Hydrogen in a hard sphere with an electric field and a magnetic field

In atomic units and without spin, H = ½(p + A)² − 1/r + 10z, with A = 2(−y, x, 0), in the continuum ball r < 1, with ψ = 0 at its wall. Enclose E, the lowest level with L_z = −1. Levels are counted within that sector.

Bounds are rounded outwards (lower ones and floors down, upper ones up). Gaps come from the printed numbers.

Split off U = 10z + 2(x² + y²), which is at least −10 in the ball. The rest, including 2L_z, separates, and local energies bound its first levels:
level | orbital | at least | with U = −10
1 | 2p | 6.22 | −3.78
2 | 3d | 12.96 | 2.96
3 | 4f | 20.89 | 10.89
4 | 3p | 25.47 | 15.47

Try f = r(1 − r)Y(1, −1), where Y(ℓ, m) are normalized spherical harmonics with Condon–Shortley signs.
  zY(1, −1) = r[(√5/5)Y(2, −1)], and ⟨r⟩ = 5/8.
  (x² + y²)Y(1, −1) = r²[(4/5)Y(1, −1) − (2√14/35)Y(3, −1)], and ⟨r²⟩ = 5/12.
With ⟨½p²⟩ = 21/2 and ⟨1/r⟩ = 7/4, E ≤ 10.5 − 1.75 − 2 + 2/3 ≤ 7.42, and the variance is 42.74. Temple's bound E ≥ ⟨H⟩ − variance/(ρ − ⟨H⟩) needs a floor ρ under level 2 but above ⟨H⟩, and 2.96 is too low.

To raise it, replace U by sU − 10(1 − s), so that every level rises with s. A floor ρ for one level then stays valid at larger s. There, each negative root of (H − ρ)v = μ(H − ρ)²v in a basis gives a floor ρ + 1/μ for one of the levels below (Lehmann). With 105 polynomials, and each s chosen beforehand from their Ritz values:
s | floor used | new floors, from level 1 | seconds, given the matrices
0.4 | 15.47 for level 4 | 0.28, 7.11, 15.08 | 0.006
1 | 15.08 for level 3 | 5.74, 13.16 | 0.006
With ρ = 13.16 as the floor for level 2, the single function f gives about 7.417 − 42.74/5.743, so E ≥ −0.1. Three orthogonal functions, each normalized, do better:
function | row of H | row of H² | coefficient
r(1 − r)Y(1, −1) | 7.417, 3.602, 2.887 | 97.75, 238.43, 69.75 | 30
r(1 − r)(r − 5/8)Y(1, −1) | 3.602, 29.083, 1.342 | 238.43, 1401.91, 88.91 | −5
r²(1 − r)Y(2, −1) | 2.887, 1.342, 15.082 | 69.75, 88.91, 385.94 | −1
That mixture has ⟨H⟩ ≈ 6177.057/926 ≈ 6.671, ⟨H²⟩ ≈ 48583.79/926 ≈ 52.47 and variance 7.97, so 5.4 ≤ E ≤ 6.7.

Lehmann's lower bound is Temple's for the best mixture. Here it and Ritz's upper bound use polynomials in r, x, y and z that vanish at the wall, and Δ ≈ 7.42 is the distance to level 2.
degree | functions | Lehmann from 13.16 | Ritz | gap/Δ | seconds, given the matrices
2 | 1 | −0.1 | 7.5 | 1.0 | 0.004
3 | 3 | 5.47 | 6.06 | 0.080 | 0.004
4 | 6 | 5.688 | 5.779 | 0.012 | 0.006
5 | 10 | 5.7419 | 5.7478 | 8.0e-4 | 0.006
6 | 15 | 5.74508 | 5.74557 | 6.6e-5 | 0.005
8 | 28 | 5.7454320 | 5.7454383 | 8.5e-7 | 0.007
The first floor, 2.96, is below E itself.

The best function has ⟨z⟩ ≈ −0.202 (f has 0) and ⟨x² + y²⟩ ≈ 0.273 (f has 0.333), and its largest weights are 0.8622 on Y(1, −1), 0.1300 on Y(2, −1), 0.0075 on Y(3, −1), 2.4e-4 on Y(4, −1) and 4.9e-6 on Y(5, −1) (uncertified).

Scaling the applied fields:
factor | steps in s | level 2's floor before | after | lower | upper
0.1 | 1 | 13.76 | 14.76 | 8.0182 | 8.0183
0.3 | 1 | 11.36 | 14.38 | 7.5789 | 7.5790
0.7 | 1 | 6.56 | 13.66 | 6.5854 | 6.5855
1 | 2 | 2.96 | 13.16 | 5.7454 | 5.7455
1.3 | 3 | −0.64 | 12.68 | 4.8311 | 4.8312